Two-electron density-matrix bounds for Re₂, (14e, 12o)

The bond length is set to 2.08 Å. H is the Coulomb Hamiltonian of 14 electrons in the 12 natural orbitals of a ¹Ag CASSCF/def2-TZVP (core potential on Re) solution, with 8 inner orbitals (2 ag, 1 b₂g, 1 b₃g, 2 b₁u, 1 b₂u, 1 b₃u) kept full. This finite model is defined by its integrals in double precision, and its lower bounds say nothing about the continuum.

Orbitals (D2h labels; main atomic weights):
1 (ag): σ; Re 6s 90%, non-valence 10%
2 (b₁u): σ*; Re 6s 83%, Re 5d 14%
3 (ag): σ; Re 5d 98%
4 (b₂u), 5 (b₃u): π; Re 5d 99%
6 (ag), 7 (b₁g): δ; Re 5d 100%
8 (au), 9 (b₁u): δ*; Re 5d 99%
10 (b₂g), 11 (b₃g): π*; Re 5d 97%
12 (b₁u): σ*; Re 5d 82%, Re 6s 14%

The determinant Φ with occupations |222222200000⟩ lies at −154.6410 hartree. E is H's lowest singlet eigenvalue, in millihartree (mEh) from there, and −E will be called the correlation energy. How closely does each positivity condition bound E, and what does it forbid?

Energy bounds are rounded outwards (lower ones down, upper ones up). The gaps and percentages that follow come from the printed numbers, and are rounded down where marked ≥.

⟨H⟩ is linear in the one- and two-electron density matrices (the moments), so its minimum under conditions that every state obeys is a lower bound, here certified in interval arithmetic. The minimizing moments are called the optimum. With annihilators a, occupations n = a†a and their total N, ⟨B†B⟩ ≥ 0 for any linear combination B of monomials aa (D), a†a† (Q) or a†a (G). For aaa (T1) or a†aa (T2), the three-electron terms cancel in ⟨B†B + BB†⟩ ≥ 0. The moments are spin-invariant, and obey the sum rules ⟨X(N − 14)⟩ = ⟨XS_z⟩ = 0 for X = 1 or a†a. So the 14 electrons form 28 singlet and 63 triplet pairs, and the 10 holes 15 and 30. The 798 distinct moments fill blocks of these sizes.
operators | Ag | B₁g | B₂g | B₃g | Au | B₁u | B₂u | B₃u
D, Q, spin 0 | 18 | 8 | 8 | 8 | 8 | 12 | 8 | 8
D, Q, spin 1 | 6 | 8 | 8 | 8 | 8 | 12 | 8 | 8
G, spin 0 | 24 | 16 | 16 | 16 | 16 | 24 | 16 | 16
G, spin 1 | 24 | 16 | 16 | 16 | 16 | 24 | 16 | 16
T1, spin 1/2 | 79 | 69 | 69 | 69 | 69 | 79 | 69 | 69
T1, spin 3/2 | 23 | 29 | 29 | 29 | 29 | 23 | 29 | 29
T2, spin 1/2 | 240 | 208 | 208 | 208 | 208 | 240 | 208 | 208
T2, spin 3/2 | 102 | 98 | 98 | 98 | 98 | 102 | 98 | 98

H couples Φ by V = 150 mEh to a function with occupations |222222020000⟩ that lies Δ = 154 above it, so those two alone reach about Δ/2 − √(V² + Δ²/4) = −92. Full CI (21,588 ¹Ag functions) gives a state Ψ with the leading weights |222222200000⟩ 0.568, |222222020000⟩ 0.066, |222220202000⟩ 0.066, |222221111000⟩ 0.059, |222220022000⟩ 0.018, |222212110100⟩ 0.014 and occupations 1.995, 1.991, 1.887, 1.874, 1.874, 1.635, 1.635, 0.369, 0.369, 0.127, 0.127, 0.114. With such a weight, Φ may lie well above the Hartree–Fock determinant, which would make relative gaps look smaller. Another singlet lies only about 50 mEh higher, so an optimum may resemble a mixture of states more than Ψ. Ψ proves E ≤ −411.64 and is numerically exact, so a lower bound's gap to that is its own slack. Among cheaper upper bounds, CISD (138 functions) gives −290, CISDT (537 functions) gives −291 and CISDTQ (3,561 functions) gives −381.

In the ladder, Pauli caps each spin orbital at one electron. An eigenvalue is the least value of a condition's mean square over B with coefficients of norm 1, and the last column has those below −10⁻⁵ of the next two conditions, at each optimum.
conditions | E ≥ | gap | gap over −E | seconds | eigenvalues
D | −9405 | 8993.36 | 2185% | 0.4 | Q −2.3, G −20
D+Pauli | −9271 | 8859.36 | 2152% | 0.4 | Q −1.0, G −11
DQ | −4624 | 4212.36 | 1023% | 0.5 | G −4.0, T1 −0.50
DG | −482.9 | 71.26 | 17% | 0.6 | Q −0.29, T1 −0.26
DQG | −452.5 | 40.86 | 9.9% | 0.7 | T1 −0.030, T2 −0.044
DQG+T1 | −443.3 | 31.66 | 7.7% | 2.3 | T2 −0.020
DQG+T2 | −419.25 | 7.61 | 1.8% | 16 | –
DQG+T1+T2 | −419.25 | 7.61 | 1.8% | 18 | –

D alone lets orbital 7 [δ] hold 3.30 electrons, and Pauli closes 1.5% of the D gap.

The D+Pauli optimum violates Q, for example on orbitals 6 [δ] and 8 [δ*]. For B = a†₆↑a†₈↑, B†B = (1−n₆↑)(1−n₈↑) = 1 − n₆↑ − n₈↑ + n₆↑n₈↑ has the mean 0.124 in Ψ, but −1.000 in that optimum. In all, Q closes 52% of the D+Pauli gap. Imposing this inequality alone gives E ≥ −9262, or 0.2% of the gain from Q. All of Q on these 2 orbitals gives E ≥ −9248, or 0.5% of that gain.

The DQ optimum violates G, for example on orbitals 4, 5 [π] and 10, 11 [π*]. Take B₁ = a†₅↓a₁₀↓ and B₂ = a†₄↑a₁₁↑.
rounded mean of | Ψ | DQ
B₁†B₁ = (1−n₅↓)n₁₀↓ = n₁₀↓ − n₅↓n₁₀↓ | 0.050 | 0.000
B₂†B₂ = (1−n₄↑)n₁₁↑ = n₁₁↑ − n₄↑n₁₁↑ | 0.050 | 0.000
B₁†B₂ = a†₁₀↓a₅↓a†₄↑a₁₁↑ = −a†₄↑a†₁₀↓a₁₁↑a₅↓ | 0.019 | −1.750
In the last column B₁ has a mean square of about zero, which by Cauchy–Schwarz leaves no room for such a cross term. For B = B₁ + B₂, ⟨B†B⟩ = 0.000 + 0.000 − 2×1.750 = −3.500, against 0.138 in Ψ. In all, G closes 99.0% of the DQ gap. Imposing this 2×2 block alone gives E ≥ −4613, or 0.3% of the gain from G. All of G on these 4 orbitals gives E ≥ −4605, or 0.5% of that gain.

The DG optimum violates Q, for example on orbital 2 [σ*]. For B = a†₂↑a†₂↓, B†B = (1−n₂↑)(1−n₂↓) = 1 − n₂↑ − n₂↓ + n₂↑n₂↓ has the mean 0.004 in Ψ, but −0.071 in that optimum. In all, Q closes 43% of the DG gap. Imposing this inequality alone gives E ≥ −482.3, or 2.0% of the gain from Q.

The DQG optimum violates T1, for example on orbitals 6, 7 [δ] and 8, 9 [δ*]. Take B₁ = a₉↑a₈↑a₆↓ and B₂ = a₈↓a₈↑a₇↑ (braces are anticommutators).
rounded mean of | Ψ | DQG
{B₁†, B₁} = n₆↓n₈↑n₉↑ + (1−n₆↓)(1−n₈↑)(1−n₉↑) = 1 − n₆↓ − n₈↑ − n₉↑ + n₆↓n₈↑ + n₆↓n₉↑ + n₈↑n₉↑ | 0.018 | 0.014
{B₂†, B₂} = n₇↑n₈↑n₈↓ + (1−n₇↑)(1−n₈↑)(1−n₈↓) | 0.004 | 0.003
{B₁†, B₂} = [n₈↑ + (1−n₈↑)]a†₆↓a†₉↑a₈↓a₇↑ = a†₆↓a†₉↑a₈↓a₇↑ | 0.000 | −0.014
In the last column the cross term's size exceeds the Cauchy–Schwarz limit √(0.014×0.003) = 0.006. For B = B₁ + B₂, ⟨B†B + BB†⟩ = 0.014 + 0.003 − 2×0.014 = −0.011, against 0.022 in Ψ. In all, T1 closes 23% of the DQG gap. Imposing this 2×2 block alone gains next to nothing. All of T1 on these 4 orbitals gains next to nothing.

The DQG optimum violates T2, for example on orbitals 2 [σ*], 3 [σ] and 12 [σ*]. Take B₁ = a†₁₂↓a₃↑a₂↓ and B₂ = a†₂↑a₁₂↑a₃↑.
rounded mean of | Ψ | DQG
{B₁†, B₁} = n₂↓n₃↑(1−n₁₂↓) + (1−n₂↓)(1−n₃↑)n₁₂↓ = n₁₂↓ + n₂↓n₃↑ − n₂↓n₁₂↓ − n₃↑n₁₂↓ | 0.911 | 0.886
{B₂†, B₂} = (1−n₂↑)n₃↑n₁₂↑ + n₂↑(1−n₃↑)(1−n₁₂↑) | 0.012 | 0.003
{B₁†, B₂} = −[n₃↑ + (1−n₃↑)]a†₂↑a†₂↓a₁₂↓a₁₂↑ = −a†₂↑a†₂↓a₁₂↓a₁₂↑ | 0.026 | 0.090
In the last column the cross term's size exceeds the Cauchy–Schwarz limit √(0.886×0.003) = 0.052. For B = B₁ − 7B₂, ⟨B†B + BB†⟩ = 0.886 + 49×0.003 − 14×0.090 = −0.227, against 1.135 in Ψ. In all, T2 closes 81% of the DQG gap. Imposing this 2×2 block alone gains next to nothing. All of T2 on these 3 orbitals gives E ≥ −452.3, or 0.6% of the gain from T2.

The DQG+T1 optimum violates T2, for example on orbitals 2 [σ*], 3 [σ] and 12 [σ*]. Take B₁ = a†₂↓a₃↑a₂↑ and B₂ = a†₂↓a₁₂↑a₃↑.
rounded mean of | Ψ | DQG+T1
{B₁†, B₁} = n₂↑(1−n₂↓)n₃↑ + (1−n₂↑)n₂↓(1−n₃↑) = n₂↓ − n₂↑n₂↓ + n₂↑n₃↑ − n₂↓n₃↑ | 0.0007 | 0.0129
{B₂†, B₂} = (1−n₂↓)n₃↑n₁₂↑ + n₂↓(1−n₃↑)(1−n₁₂↑) | 0.0119 | 0.0121
{B₁†, B₂} = −[(1−n₂↓)n₃↑ − n₂↓(1−n₃↑)]a†₂↑a₁₂↑ = (n₂↓ − n₃↑)a†₂↑a₁₂↑ | −0.0002 | 0.0137
In the last column the cross term's size exceeds the Cauchy–Schwarz limit √(0.0129×0.0121) = 0.0125. For B = B₁ − B₂, ⟨B†B + BB†⟩ = 0.0129 + 0.0121 − 2×0.0137 = −0.0024, against 0.0130 in Ψ. In all, T2 closes 76% of the DQG+T1 gap. Imposing this 2×2 block alone gains next to nothing. All of T2 on these 3 orbitals gains next to nothing.

The optima's moments, here and above, are uncertified. In this selection, n with no arrow counts both spins, and S is an orbital's spin.
rounded mean of | Ψ | DQG+T1+T2 | DQG+T1 | DQG | DQ
n₁ | 1.995 | 1.995 | 1.992 | 1.988 | 2.000
n₂ | 1.991 | 1.975 | 1.917 | 1.879 | 1.961
n₃ | 1.887 | 1.879 | 1.867 | 1.873 | 1.000
n₄, n₅ | 1.874 | 1.866 | 1.859 | 1.859 | 1.000
n₆, n₇ | 1.635 | 1.630 | 1.638 | 1.618 | 1.000
n₈, n₉ | 0.369 | 0.382 | 0.394 | 0.431 | 1.000
n₁₀, n₁₁ | 0.127 | 0.137 | 0.155 | 0.152 | 1.000
n₁₂ | 0.114 | 0.123 | 0.133 | 0.139 | 1.039
a†₉↑a†₉↓a₆↓a₆↑ | −0.287 | −0.282 | −0.290 | −0.287 | 0.000
a†₁₁↑a†₁₁↓a₄↓a₄↑ | −0.132 | −0.136 | −0.152 | −0.149 | 0.000
a†₁₂↑a†₁₂↓a₃↓a₃↑ | −0.124 | −0.128 | −0.141 | −0.147 | 0.000
S₈·S₉ | −0.052 | −0.055 | −0.062 | −0.089 | 0.000
S₆·S₇ | −0.052 | −0.056 | −0.059 | −0.083 | 0.000

So −419.25 ≤ E ≤ −411.64. CISD provably holds at least 290/452.5 ≥ 64.0% of the correlation energy by DQG, and 290/419.25 ≥ 69.1% by DQG+T1+T2.